Spectral gap of a quantum graph with 14 vertices and 22 wires

The wires are AB, AD, AL, BC, BG, BJ, BM, CF, CH, DE, DG, EH, EK, FK, FN, GI, IJ, IK, IL, JL, LM of length 1; HM of length 2. The Hamiltonian is −d²/dx², with ψ continuous and outgoing slopes that add up to zero at each vertex, so λ₁ = 0. Bound the gap λ₂. How far does it fall when a wire is cut at its midpoint?

Bounds are rounded outwards (lower ones down, upper ones up). Percentages and ratios come from the printed bounds.

Cutting FN disconnects the graph, so rearrangement compares it only with an interval of the same length 23 (Nicaise): λ₂ ≥ π²/529 ≥ 0.0186.

From above, take ψ linear on each wire, with A = −4, B = −2, C = 4, D = −2, E = 2, F = 9, G = −3, H = 3, I = −2, J = −4, K = 4, L = −4, M = −3, N = 12.

wire | ℓ | ∫ψ′² | ∫ψ | ∫ψ²
AB | 1 | 4 | −3 | 28/3
AD | 1 | 4 | −3 | 28/3
AL | 1 | 0 | −4 | 16
BC | 1 | 36 | 1 | 4
BG | 1 | 1 | −5/2 | 19/3
BJ | 1 | 4 | −3 | 28/3
BM | 1 | 1 | −5/2 | 19/3
CF | 1 | 25 | 13/2 | 133/3
CH | 1 | 1 | 7/2 | 37/3
DE | 1 | 16 | 0 | 4/3
DG | 1 | 1 | −5/2 | 19/3
EH | 1 | 1 | 5/2 | 19/3
EK | 1 | 4 | 3 | 28/3
FK | 1 | 25 | 13/2 | 133/3
FN | 1 | 9 | 21/2 | 111
GI | 1 | 1 | −5/2 | 19/3
HM | 2 | 18 | 0 | 6
IJ | 1 | 4 | −3 | 28/3
IK | 1 | 36 | 1 | 4
IL | 1 | 4 | −3 | 28/3
JL | 1 | 0 | −4 | 16
LM | 1 | 1 | −7/2 | 37/3
all | 23 | 196 | −2 | 1078/3

With its mean removed, λ₂ ≤ 196/(1078/3 − (−2)²/23) = 6762/12391 ≤ 0.5458.

On all such functions, ∫ψ′² − 0.51∫ψ² has the diagonal (2.49, 4.15, 2.49, 2.49, 2.49, 2.49, 2.49, 1.82, 3.32, 2.49, 2.49, 3.32, 1.82, 0.83) and the off-diagonals −1.085 for ℓ = 1 and −0.67 for ℓ = 2. Of its pivots 2.49, 3.68, 2.17, 1.95, 1.89, 1.94, 1.05, −0.0055, 92.9, 6.11, 5.52, 2.67, 2.01, 0.066, one is negative, so these functions' gap exceeds 0.51. The rest of a general ψ vanishes at the vertices, adds its energy without a cross term, and costs at least π²/4. By Cauchy–Schwarz, 1/λ₂ ≤ 1/0.51 + 4/π², so λ₂ ≥ 0.4226. Dividing the wires into equal elements, the same two arguments give:

length | nodes | lower | upper | width/upper | time
1 | 15 | 0.510 | 0.539 | 5.4% | 1 ms
1/2 | 38 | 0.5146 | 0.5215 | 1.3% | 2 ms
1/4 | 84 | 0.5155 | 0.5173 | 0.35% | 4 ms
1/8 | 176 | 0.51581 | 0.51624 | 0.083% | 20 ms

On a wire of length ℓ, a solution of energy k² is fixed by its end values, which allows an exact count. The number of levels below k² is Σ⌊kℓ/π⌋ plus the number of negative Gaussian pivots of the vertex matrix with diagonal Σ cot kℓ and off-diagonals −1/sin kℓ.

Here every kℓ is below π, so only the pivots count.

k | pivots, A to N | count
0.71825 | 3.43, 5.05, 2.98, 2.66, 2.56, 2.65, 1.32, −0.371, 6.56, 4.98, 6.08, 3.26, 2.60, 2.5×10⁻⁵ | 1
0.71826 | 3.43, 5.05, 2.98, 2.66, 2.56, 2.65, 1.32, −0.371, 6.56, 4.98, 6.07, 3.26, 2.60, −3.0×10⁻⁵ | 2

The count alone gives 0.515883 ≤ λ₂ ≤ 0.515898, and its lower bound is 28 times the first one.

A cut only removes a constraint, so it cannot raise λ₂. The same count is repeated for each wire that lies on a loop.

cut | trial ψ at its vertices | new λ₂ ≥ | new λ₂ ≤ | change of midpoint
BC | −2, 4 | 0.30104 | 0.30105 | −42%
HM | 3, −3 | 0.38139 | 0.38140 | −26%
IK | −2, 4 | 0.30364 | 0.30365 | −41%
CF | 4, 9 | 0.28913 | 0.28914 | −44%
FK | 9, 4 | 0.29046 | 0.29047 | −44%
DE | −2, 2 | 0.36311 | 0.36312 | −30%
AB | −4, −2 | 0.49969 | 0.49970 | −3.1%
AD | −4, −2 | 0.46968 | 0.46969 | −9.0%
BJ | −2, −4 | 0.49294 | 0.49295 | −4.4%
EK | 2, 4 | 0.44383 | 0.44384 | −14%
IJ | −2, −4 | 0.49554 | 0.49555 | −3.9%
IL | −2, −4 | 0.48731 | 0.48732 | −5.5%
BG | −2, −3 | 0.51273 | 0.51274 | −0.61%
BM | −2, −3 | 0.51168 | 0.51169 | −0.82%
CH | 4, 3 | 0.45198 | 0.45199 | −12%
DG | −2, −3 | 0.50160 | 0.50161 | −2.8%
EH | 2, 3 | 0.44777 | 0.44778 | −13%
GI | −3, −2 | 0.51137 | 0.51138 | −0.88%
LM | −4, −3 | 0.47265 | 0.47266 | −8.4%
AL | −4, −4 | 0.51272 | 0.51273 | −0.61%
JL | −4, −4 | 0.51518 | 0.51519 | −0.14%

Among these, the largest fall is 44%, for CF.